Three qubits on a chain with XX coupling, and one mode with transverse coupling

With Pauli matrices X, Y, Z and an untruncated oscillator a, in units of a's quantum,
H = 1.5(Z₁ + Z₂) + 3Z₃ − 0.5(X₁X₂ + X₂X₃) + a†a + (X₁ − X₃)(a + a†).
Bound the ground energy E from below, by sums of squares and by constraints on the ground state's moments.

Bounds are rounded outwards (lower ones down, upper ones up). Gaps and percentages come from the printed numbers, unless stated otherwise.

H is real and commutes with Z₁Z₂Z₃(−1)^(a†a). A Ritz state with up to 20 quanta gives E ≤ −6.995606, which is S ≈ 0.926 below the uncoupled level at −6.0693. Dropping the square A†A with A = X₁ − X₃ + a leaves −2 + 1.5(Z₁ + Z₂) + 3Z₃ − 0.5(X₁X₂ + X₂X₃) + 2X₁X₃, so E ≥ −8.4557, a gap of 1.6 S.

Any other squares A†A may be dropped too, if what remains acts on the qubits alone. Letting A combine a, a† and qubit operators of the same symmetry gives −7.1956, closing 86% of that gap. Further terms in A, the best pair first, with the runners-up in brackets:
X₁X₃a and X₁X₃a†: −7.0434, 97% closed (in their place, the pair with X₁Z₂X₃a would reach about −7.0435 and that with Z₁Z₂a −7.0792).
Y₁Z₂Y₃a and Y₁Z₂Y₃a†: −7.0364, 97% closed (in their place, the pair with Z₁Z₂Z₃a would reach about −7.0364 and that with Y₁Y₃a −7.0366).
Z₃a and Z₃a†: −7.0299, 98% closed (in their place, the pair with Z₂Z₃a would reach about −7.0301 and that with iX₁Y₃a −7.0319).

Pruned and rounded, such a certificate is H = R + Σ Qᵢⱼvᵢ†vⱼ, with Q positive semidefinite and given by its lower triangle:
v = (X₁, X₃, iY₃, X₁Z₃, Z₁Z₂X₃, iZ₁Z₂Y₃, a, a†, X₁X₃a, X₁X₃a†),
Q = [0.99; −1.034, 1.087; 0.17, −0.206, 0.426; 0.699, −0.735, 0.169, 0.502; 0.401, −0.41, −0.058, 0.267, 0.205; −0.036, 0.043, −0.089, −0.035, 0.012, 0.021; 0.548, −0.574, 0.101, 0.389, 0.22, −0.021, 0.306; −0.407, 0.414, 0.101, −0.267, −0.22, −0.021, −0.223, 0.244; −0.42, 0.43, 0.061, −0.28, −0.213, −0.013, −0.23, 0.23, 0.225; −0.42, 0.429, 0.061, −0.28, −0.213, −0.013, −0.23, 0.23, 0.223, 0.225].
Expanding reproduces H's terms with oscillators, for example:
X₁a: 0.548 − 0.407 + 0.43 + 0.429 = 1
X₃a: −0.42 − 0.42 − 0.574 + 0.414 = −1
a†a: 0.306 + 0.244 + 0.225 + 0.225 = 1
iY₃a: −0.101 + 0.101 − 0.28 + 0.28 = 0
iY₁Z₂a: −0.213 + 0.213 = 0
X₁Z₃a: −0.061 − 0.061 + 0.389 − 0.267 = 0
iY₁Z₂Z₃a: 0.013 − 0.013 = 0
Z₁Z₂X₃a: 0.22 − 0.22 = 0
iZ₁Z₂Y₃a: 0.021 − 0.021 = 0
a²: −0.223 + 0.223 = 0
What remains is R = −3.7 + 1.5(Z₁ + Z₂) + 1.214Z₃ − 0.5(X₁X₂ + X₂X₃) + 0.998Z₁Z₂ + 1.27X₁X₃ − 0.462Y₁Z₂Y₃ − 0.03Z₁Z₂Z₃, whose lowest eigenvalue gives E ≥ −7.123. This short version closes 91% of the first gap.

Allowing every A that is linear in the oscillator is the same as minimizing ⟨H⟩ over moments of degree 2 with all ⟨A†A⟩ ≥ 0, and gives −7.0280. An eigenstate also has ⟨[H, O]⟩ = 0, which that optimum violates. Of the most violated cases, these four gain most, with shares from unrounded bounds:
[H, X₁Z₃a] = −Z₃ + iX₁Y₃ − X₁Z₃a + 3iY₁Z₃a + iX₁X₂Y₃a + 2i(X₁Y₃a² + X₁Y₃a†a) has the mean −0.41. Imposed alone, it closes 30% of what is left.
[H, X₁Z₂Z₃a] = −Z₂Z₃ + iX₁Z₂Y₃ + iY₂Z₃a − X₁Z₂Z₃a + 3iY₁Z₂Z₃a + 2i(X₁Z₂Y₃a² + X₁Z₂Y₃a†a) has the mean 0.41. Imposed alone, it closes 30% of what is left.
[H, Z₁Z₂X₃a] = Z₁Z₂ − iY₁Z₂X₃ + iZ₁Y₂a − Z₁Z₂X₃a + 6iZ₁Z₂Y₃a − 2i(Y₁Z₂X₃a² + Y₁Z₂X₃a†a) has the mean −0.42. Imposed alone, it closes 20% of what is left.
[H, Z₁X₃a] = Z₁ − iY₁X₃ − Z₁X₃a + 6iZ₁Y₃a + iY₁X₂X₃a − 2i(Y₁X₃a² + Y₁X₃a†a) has the mean 0.42. Imposed alone, it closes 20% of what is left.
A ground state has ⟨O†[H, O]⟩ ≥ 0 as well, since O cannot lower its energy. One case limits the fourth moment:
O = a²: ⟨2(X₁a†²a − X₃a†²a) + 2a†²a²⟩ ≤ 0.

In the table O runs over the products whose commutator fits the degree, and ⟨Oᵢ†[H, Oⱼ]⟩ is a positive matrix. A row keeps the bound from a subset of its constraints if that came out higher.
constraints | moments | lower bound | gap/S | time
degree 2: squares | 103 | −7.0280 | 0.035 | 30 ms
and [H, O] | 103 | −6.9994 | 0.0041 | 40 ms
and O†[H, O] | 103 | −6.995624* | 1.9e-5 | 0.3 s
degree 4: squares alone | 251 | −7.0280 | 0.035 | 0.3 s
and O†[H, O] for O = a² | 251 | −7.0110 | 0.017 | 0.2 s
and [H, O] | 251 | −6.9971 | 0.0016 | 0.2 s
and O†[H, O] | 251 | −6.995624* | 1.9e-5 | 5 s
*Proved, but the solver was too inaccurate to tell whether these constraints give more.
Squares of degree 4 alone gain nothing, as their quartic terms cannot cancel. The solver's residuals are bounded with the ground state's ‖aᵏψ‖ ≤ 2ᵏ, which follows from taking those powers for O.

With ⟨H⟩ held below the Ritz bound, the sixth row encloses these moments of the equal mixture of ground states:
moment | first row's optimum (uncertified) | proved
⟨Z₁⟩ | −0.510 | [−0.53, −0.49]
⟨Z₂⟩ | −0.995 | [−0.994, −0.992]
⟨Z₃⟩ | −0.728 | [−0.75, −0.72]
⟨X₁X₂⟩ | 0.076 | [0.083, 0.088]
⟨X₂X₃⟩ | 0.007 | [0.011, 0.016]
⟨X₁a⟩ | −1.325 | [−1.31, −1.24]
⟨X₃a⟩ | 1.062 | [0.99, 1.05]
⟨a²⟩ | 2.387 | [2.23, 2.36]
⟨a†a⟩ | 2.230 | [2.02, 2.18]